Temple and Schur bounds for Ni₄Fe₂ as a face-sharing double cubane

Sites 1, 2 are Fe³⁺ (s = 5/2); sites 3, 4, 5, 6 are Ni²⁺ (s = 1). H = Σ J Sᵢ·Sⱼ over 11 bonds (model values, cm⁻¹):
J = 44 on 2–5
J = 40 on 1–3, 1–4, 1–5, 1–6, 2–3, 2–4, 2–6
J = 30 on 1–2
J = 22 on 3–4
J = 20 on 5–6
Bound E(S), the lowest energy of total spin S, and find the ground state's spin.

Bounds are rounded outwards (lower ones down, upper ones up), and the squared elements w and the terms of Schur's sum are rounded up. Errors and differences come from the printed numbers.

With S(…) summing spins, H is H₀ = 30 S₁·S₂ + 22 S₃·S₄ + 20 S₅·S₆ + 40 S(1,2)·S(3,4,5,6) plus V = 4 S₂·S₅. If S(1,2), S(3,4), S(5,6) and S(3,4,5,6) have spins a, b, c and d, H₀ has Kambe's levels ε = −5 a(a+1) + 11 b(b+1) + 10 c(c+1) − 20 d(d+1) + 20 S(S+1) − 346.5. Also 4 S₂·S₅ ≥ −4×1×(5/2 + 1) = −14.

By Weyl, a sector's nth level is at least its nth ε − 14; ρ is this bound for n = 2. Its first Kambe state has ⟨H⟩ = η ≥ E, where each bond of V adds J × projection factors × the dot product of the groups it joins. V's squared elements w to other states follow from 6j symbols, and only nonzero ones are listed. Temple gives E ≥ η − Σw/(ρ − η) if η < ρ. The Schur complement gives E ≥ L if L < ρ and Σ w/(ε − 14 − L) ≤ η − L.

S = 1, 51 multiplets: (a, b, c, d) = (5, 2, 2, 4) at ε = −730.5, (4, 2, 2, 4) at −680.5, (3, 2, 2, 4) at −640.5, (4, 1, 2, 3) at −564.5, …
  η = −730.5 + 4×(1/2)×(1/4)×(−24) = −742.5, and ρ = −694.5.
  To (4, 2, 2, 4) at −680.5: w = 4²×11/144 < 1.2223
  To (4, 2, 1, 3) at −560.5: w = 4²×55/72 < 12.223
  To (4, 2, 2, 3) at −520.5: w = 4²×55/144 < 6.1112
  Temple: E ≥ −742.5 − 19.5565/48 ≥ −742.908.
  Schur: L = −742.6275 works, as 1.2223/48.1275 + 12.223/168.1275 + 6.1112/208.1275 ≤ 0.0254 + 0.07271 + 0.02937 = 0.12748 ≤ 0.1275.

S = 0, 19 multiplets: (a, b, c, d) = (4, 2, 2, 4) at ε = −720.5, (3, 1, 2, 3) at −564.5, (3, 2, 1, 3) at −560.5, (3, 2, 2, 3) at −520.5, …
  η = −720.5 + 4×(1/2)×(1/4)×(−20) = −730.5, and ρ = −578.5.
  To (3, 2, 1, 3) at −560.5: w = 4²×10/7 < 22.86
  To (3, 2, 2, 3) at −520.5: w = 4²×5/7 < 11.43
  Temple: E ≥ −730.5 − 34.29/152 ≥ −730.726.
  Schur: L = −730.705 works, as 22.86/156.205 + 11.43/196.205 ≤ 0.1464 + 0.0583 = 0.2047 ≤ 0.205.

Diagonalization certifies −742.617495 ≤ E(1) ≤ −742.617494. Errors from that upper end, relative to η − E ≈ −742.5 + 742.617494 = 0.117494, with Schur and Ritz keeping the lowest Kambe states exactly:
  Weyl: ≥ −744.5 (1602%)
  Temple: ≥ −742.908 (247%)
  1 state: ≥ −742.6275 (8.5%), ≤ −742.5 (100%)
  2 states: ≥ −742.6235 (5.1%), ≤ −742.523 (80%)
  3 states: ≥ −742.6235 (5.1%), ≤ −742.523 (80%)
  5 states: ≥ −742.61831 (0.69%), ≤ −742.590 (23%)
  9 states: ≥ −742.617499 (<0.01%), ≤ −742.617413 (0.069%)
Second-order perturbation theory, −742.5 − 1.2223/50 − 12.223/170 − 6.1112/210 ≈ −742.6254, is too low by 6.7% of η − E.

For other spins Weyl gives E(2) ≥ −664.5 from (5, 2, 2, 4), E(3) ≥ −544.5 from (5, 2, 2, 4), E(4) ≥ −384.5 from (5, 2, 2, 4), and no less for the rest. So S = 1 is lowest, by between −730.705 + 742.617494 = 11.912494 and −730.5 + 742.617495 = 12.117495 cm⁻¹.